The transverse-field Ising model on a pentagonal prism with all its sides capped, at Γ = 2

With Pauli matrices on 15 sites, H = C − Γ Σ Xᵢ and C = Σ J ZᵢZⱼ over 35 bonds:
J = 2 on 6–11, 7–12, 8–13, 9–14, 10–15
J = 1 on 1–6, 1–11, 1–15, 2–7, 2–11, 2–12, 3–8, 3–12, 3–13, 4–9, 4–13, 4–14, 5–10, 5–14, 5–15, 6–15, 7–11, 8–12, 9–13, 10–14
J = −1 on 1–2, 1–5, 2–3, 3–4, 4–5, 6–7, 6–10, 7–8, 8–9, 9–10
Bound the lowest energy E₀.

Bounds are rounded outwards (lower ones down, upper ones up), and the values g(b) are rounded down before they are summed. Errors come from the printed bounds.

C is least, −30, in 2 configurations, such as {1…10} down, which frustrates 1–6, 2–7, 3–8, 4–9, 5–10. So −30 − 15×2 = −60 ≤ E₀ ≤ −30. Give each site half of its bonds' energy, of size at most ½Σ|J|. Xᵢ anticommutes with that, so E₀ ≥ −10×√(2² + 2.5²) − 5×√(2² + 3²) ≥ −50.044. That ignores frustration. Sharing out only 0.85C, and bounding the rest by C's minimum, E₀ ≥ −0.15×30 − 10×√(2² + 2.125²) − 5×√(2² + 2.55²) ≥ −49.886.

No off-diagonal element is positive, so E₀ ≥ min Hψ/ψ over configurations, for any ψ > 0 (Barta). Take ψ = r^(C/2) with r = 0.7934. If flipping site i raises C by 2bᵢ, then Hψ/ψ = Σ g(bᵢ) with g(b) = −b/2 − 2×0.7934ᵇ, which is at least −3.499 at b = 6, −3.129 at 5, −2.793 at 4, −2.499 at 3, −2.259 at 2, −2.087 at 1, −2 at 0, −2.021 at −1, −2.178 at −2, −2.505 at −3, −3.048 at −4, −3.862 at −5, −5.019 at −6. The worst configuration at 8 of the 24 values of C:
C | configurations | down spins of the worst | Hψ/ψ
−30 | 2 | {1…10} | 5g(5) + 5g(4) + 5g(3) ≥ −42.105
−24 | 10 | {1,2,3,4,6…10} | g(6) + 3g(5) + 4g(4) + 4g(3) + 2g(1) + g(−3) ≥ −40.733
−22 | 20 | {1…9} | 4g(5) + 2g(4) + 5g(3) + 2g(2) + g(1) + g(−4) ≥ −40.25
−10 | 1432 | {1…12} | 3g(5) + 2g(4) + 2g(3) + g(2) + 2g(1) + g(0) + g(−1) + g(−2) + 2g(−5) ≥ −40.327
−2 | 3480 | {1,2,3,4,6,7,8,9,11} | 2g(5) + g(4) + g(3) + 2g(2) + 3g(1) + 2g(−1) + g(−2) + 2g(−5) + g(−6) ≥ −41.292
6 | 2600 | {1,2,4,6,7,9} | g(5) + 2g(2) + 4g(1) + g(0) + 3g(−1) + 2g(−5) + 2g(−6) ≥ −41.82
16 | 360 | {1,2,4,6,7,9,11} | 2g(1) + 2g(0) + 5g(−1) + g(−2) + 3g(−5) + 2g(−6) ≥ −42.081
20 | 32 | {} | 5g(−1) + 5g(−2) + 5g(−5) ≥ −40.305
The other 16 values of C give at least −41.652, so Barta's bound is E₀ ≥ −42.105.

The eigenvector certifies −38.14580 ≤ E₀ ≤ −38.14579. It has mean X ≈ 0.57, and weight ≈ 0.27 on the 2 minima of C. Optimized Barta and Rayleigh bounds, with sizes counted after symmetry, and errors from that upper end relative to the 8.14579 that it gains below −30:
  log ψ ∝ C (1 parameter): −42.097 (49%) and −36.685 (18%)
  a weight per bond (7 parameters, 0.1 s): −40.098 (24%) and −37.241 (11%)
  + ZᵢZⱼ at distance 2 (16 parameters, 0.3 s): −39.166 (13%) and −37.957 (2.3%)
  + all ZᵢZⱼ (21 parameters, 0.2 s): −38.931 (9.6%) and −38.010 (1.7%)
  + any function of each bᵢ (31 parameters, 0.4 s): −38.611 (5.7%) and −38.071 (0.92%)
Minimizing ⟨H⟩ subject only to ⟨O†O⟩ ≥ 0 needs no enumeration. It gives −39.106 (12%; 66 moments) with O spanned by 1 and single Paulis, −39.106 (12%; 244 moments) with bond ZZ too and −38.274 (1.6%; 2376 moments, 7 s) with all bond strings.

The two simple lower bounds at other fields, each retuned, with wC shared out among the sites and the rest bounded by C's minimum:
Γ | w | anticommutation ≥ | r | Barta ≥ | E₀ ≤
0.25 | 0.1 | −32.49 | 0.532 | −30.35 | −30.12
1 | 0.45 | −39.96 | 0.694 | −33.64 | −31.97
3 | 1 | −60.27 | 0.8484 | −53.53 | −49.43
10 | 1 | −155.28 | 0.9504 | −152.52 | −151.25